Young-diagram inequalities for an SU(5) strip with three sites and one square per cell

For each n ∈ ℤ, the sites aₙ, bₙ and cₙ have five states (colours), P swaps two sites, and

H = Σₙ [P(aₙ, bₙ) + P(cₙ, aₙ₊₁) + 4 [P(aₙ, aₙ₊₁) + P(bₙ, cₙ)]].

Bound the ground-state energy per cell, e, in exact rationals.

Bounds are rounded outwards (lower ones down, upper ones up), but values after ≈ are rounded to the nearest. The gap and percentages come from the printed bounds.

Averaged over n, let x = ⟨P(aₙ, bₙ) + P(cₙ, aₙ₊₁)⟩/2, y = ⟨P(aₙ, aₙ₊₁)⟩ and z = ⟨P(bₙ, cₙ)⟩, so that e = 2x + 4y + 4z. A block here is two groups of sites, with one coupling inside each and one between them. The sum P(A) of all swaps in a group equals Σ(column − row) over the boxes of its Young diagram, which has at most five rows and is written by row lengths. The swaps across are P(A; B) = P(A ∪ B) − P(A) − P(B), and α⊗β → γ gives the diagrams of A, B and A ∪ B. A block's lowest level, averaged over its images under the lattice's symmetries, is a linear inequality on the means, and a linear program combines these.

Single bonds give x ≥ −1, y ≥ −1 and z ≥ −1, so e ≥ −2 − 4 − 4 = −10. Such blocks of three, four, five or six gain nothing in x, y and z alone.

Bring in the uncoupled p = ⟨P(aₙ, cₙ) + P(bₙ, aₙ₊₁)⟩/2, which must cancel in the end:
- 2P(b₁, a₂; a₁) − P(b₁, a₂) is least for [11]⊗[1] → [111], at 2(−3 + 1) − (−1) = −3, tied with [2]⊗[1] → [21], so 2x + 2y − p ≥ −3.
- P(a₁, b₁, c₁, b₂, a₃; a₂) is least for [2111]⊗[1] → [21111], at −9 + 5 = −4, so 2x + 2y + p ≥ −4.
Then e = (1/2)(2x + 2y − p) + (1/2)(2x + 2y + p) + 2y + 4z ≥ −3/2 − 2 − 2 − 4 = −19/2 = −9.5. An optimal point is x = −3/4, y = −1, z = −1, p = −1/2.

Bring in the uncoupled q = ⟨P(cₙ, bₙ₊₁)⟩, r = ⟨P(aₙ, bₙ₊₁) + P(cₙ, aₙ₊₂)⟩/2 and t = ⟨P(aₙ, aₙ₊₂)⟩, which must cancel in the end:
- P(a₁, c₁, a₂; b₁, b₂, a₃) is least for [111]⊗[21] → [21111], at −9 + 3 − 0 = −6, tied with [21]⊗[111] → [21111], so 2x + y + z + p + q + 2r + t ≥ −6.
- 4P(a₁, c₁, b₂, a₃; a₂) − P(a₁, c₁, b₂, a₃) is least for [1111]⊗[1] → [11111], at 4(−10 + 6) − (−6) = −10, tied with [211]⊗[1] → [2111], [31]⊗[1] → [311] and [4]⊗[1] → [41], so 8x + 8y − 2p − q − 2r − t ≥ −10.
Then e = (1/6)(2x + y + z + p + q + 2r + t) + (1/6)(2x + 2y + p) + (1/6)(8x + 8y − 2p − q − 2r − t) + (13/6)y + (23/6)z ≥ −1 − 2/3 − 5/3 − 13/6 − 23/6 = −28/3 ≈ −9.3333. An optimal point is x = −2/3, y = −1, z = −1, p = −2/3, q = −1/3, r = −1/3, t = −1.

All two-group blocks of up to six among seven consecutive sites (ordered a₁, b₁, c₁, a₂, …), with 12 unknowns, give e ≥ −205/22 ≈ −9.3182 from 6 inequalities, a separate certificate that is not printed. The uncoupled p, q, r and t were picked with hindsight, by trying subsets of the means in this program's certificate.

From above, take products of antisymmetrized blocks. A swap is −1 inside one, and between blocks its mean is the chance of equal colours. Periods of 1, 2, 3 and 4 cells were searched.
- Single sites, repeated every two cells: give colour 1 to a₁, c₁, b₂ and colour 2 to b₁, a₂, c₂. Then x = 0, y = 0 and z = 0, so e ≤ 0.
- Pairs, repeated every four cells: antisymmetrize a₁a₂ in colours {1, 2}, b₁c₁ in colours {3, 4}, b₂c₂ in colours {3, 4}, a₃a₄ in colours {3, 5}, b₃c₃ in colours {1, 2} and b₄c₄ in colours {1, 4}. Then x = (6×0 + 2×1/4)/8 = 1/16, y = (−2×1 + 2×0)/4 = −1/2 and z = −1, so e ≤ −47/8 = −5.875.
- Up to five sites, repeated every three cells: antisymmetrize a₁a₂b₂c₂a₃ in a singlet, b₁c₁ in colours {1, 2} and b₃c₃ in colours {1, 2}. Then x = (4×1/5 − 2×1)/6 = −1/5, y = (−2×1 + 1/5)/3 = −3/5 and z = −1, so e ≤ −34/5 = −6.8.

Numerically, weighted clusters of 7 sites certify e ≥ −9.057 (0.2 s for the best cluster tried), and a matrix-product state of bond dimension 32 certifies e ≤ −7.517 (18 s). The gap between the rational bounds −205/22 (from all two-group blocks) and −34/5 is 2.52, about 26% of the best upper bound's depth below the infinite-temperature energy of 2.

The matrix-product state has x = −0.292, y = −0.740, z = −0.993, p = −0.218, q = 0.315, r = 0.149 and t = −0.212 (uncertified).